The Hartree–Fock weight in borole, from energy moments

Borole, C₄H₅B, is the planar ring BH–CH–CH–CH–CH, numbered 1 to 5 in that order. The ring atoms lie on a circle in the yz plane, with z pointing from its centre to B1 and numbers increasing from +z towards +y, and outside bonds are radial. Its bonds, and their symmetric copies, are B1–C2 = 1.59, C2–C3 = 1.35, C3–C4 = 1.51, B–H = 1.19 and C–H = 1.09 Å. Ĥ is the Coulomb Hamiltonian of 4 π electrons (30 more are frozen) in 5 orbitals: π₁² π₂² of Hartree–Fock (RHF) in cc-pVDZ, and the 3 virtual π combinations closest to the STO-3G space. Its rounded integrals define a finite-basis problem, not the continuum one. Energies are in mEh, with totals counted from E(RHF) = −179.020 Eh. The Fock levels are π₁ −452 (28% each on C3 and C4), π₂ −310 (31% each on C2 and C5), π₃ 118 (46% on B1), π₄ 368 (31% each on C3 and C4) and π₅ 375 (48% on B1). Percentages are uncertified weights of orbitals on atoms and, below, of vectors in excitations i → a of the RHF determinant (only the largest are listed).

ψ is the lowest of 28 ¹A₁ states (in C₂v), with energy E₀. Bound w = |⟨Φ|ψ⟩|², for the RHF determinant Φ, from its Lanczos coefficients a_k (diagonal) and b_k, which encode its energy moments, and a sharp floor under the second level. Bounds are rounded outwards. Widths are taken from the printed bounds; other table entries, intermediate steps and diagnostics use unrounded values.

As exceptions, (V/D)², the share of the variance and the share of the slack come from the printed numbers.

The second ¹A₁ level (53% π₂² → π₃²), rounded down, is β = 243. A verified Cholesky factorization of Ĥ − β plus a rank-one term proves that only ψ lies below it (this step needs the whole matrix, and is not timed below). So w is Φ's whole weight below 243. These are the heaviest excitations in ψ, each with the norm V and mean energy D of its part of ĤΦ, and the first-order weight (V/D)² (all uncertified):
excitation | coupling V | energy D | (V/D)² | weight in ψ
π₁ π₂ → π₃ π₄ | 111 | 892 | 0.015 | 0.026
π₂² → π₃² | 32 | 409 | 0.0061 | 0.010
π₂² → π₃ π₅ | 44 | 774 | 0.0032 | 0.0082
π₁ π₂ → π₄ π₅ | 76 | 1104 | 0.0047 | 0.0076
π₁² → π₃² | 63 | 714 | 0.0078 | 0.0068

Their V² make up 64% of the variance, b₁² = 197.03². With a₁ = 0, Cantelli's inequality gives w ≥ 243²/(243² + 197.03²) ≈ 0.603. Next, a₂ = 760.69, so the Ritz values are 380.345 ∓ √(380.345² + 197.03²) = −48.00 and 808.69. As E₀ is below the first, averaging (Ĥ − 808.69)² in Φ gives w ≤ (197.03² + 808.69²)/856.69² ≈ 0.944 (Gauss). For the other side, the pivots of the Lanczos matrix minus β start from d₁ = −243, with d₂ = 760.69 − 243 + 197.03²/243 = 677.4. Closing the chain with a* = β + b₂²/d₂ = 243 + 285.76²/677.4 = 363.5 makes β an eigenvalue, with the levels −61.6, 243 and 942.8 (Gauss–Radau) and the lowest eigenvector (1, −0.3126, 0.2101). No spectrum with these moments has less weight below β (Chebyshev–Markov–Stieltjes), so w ≥ 1/(1 + 0.3126² + 0.2101²) ≈ 0.875.

Repeating this for 7 steps (0.3 ms to find a_k and b_k), the lowest levels also enclose E₀ (Lehmann, Ritz). The last column uses the uncertified w = 0.92472:
k | a_k | b_k | d_k | a* | E₀ ≥ | E₀ ≤ | w ≥ | w ≤ | width/(1 − w)
1 | 0 | 197 | −243 | 83 | −159.8 | 0 | 0.603 | 1 | 5.3
2 | 761 | 286 | 677 | 364 | −61.6 | −48.0 | 0.875 | 0.944 | 0.92
3 | 1195 | 491 | 832 | 533 | −54.2 | −51.9 | 0.917 | 0.932 | 0.20
4 | 1115 | 551 | 582 | 764 | −53.35 | −52.80 | 0.9227 | 0.9275 | 0.064
5 | 1424 | 564 | 660 | 725 | −53.17 | −53.04 | 0.9244 | 0.9258 | 0.019
6 | 1036 | 440 | 310 | 867 | −53.146 | −53.118 | 0.92464 | 0.92501 | 0.0049
7 | 1192 | 341 | 325 | 600 | −53.1407 | −53.1367 | 0.924710 | 0.924774 | 0.00085

At k = 3, 51% of the slack is in the lower bound, whose spectrum puts 0.028 at 243. The true second level has 0.0067, and the heaviest excited levels have 0.013 at 531 (29% π₁ π₂ → π₃ π₄), 0.017 at 639 (33% π₂² → π₃ π₅) and 0.0097 at 748 (22% π₂² → π₄²), uncertified. Lowering β to 95 or 6 would leave w ≥ 0.887 or 0.739. Knowing E₀ = −53.14 would give Eckart's w ≥ 243/296.14 ≈ 0.820, and Gordon's w ≤ 1/(1 + (53.14/197.03)²) ≈ 0.933, and then [0.9168, 0.9269] at k = 2, [0.9236, 0.9253] at k = 3 and [0.92450, 0.92490] at k = 4.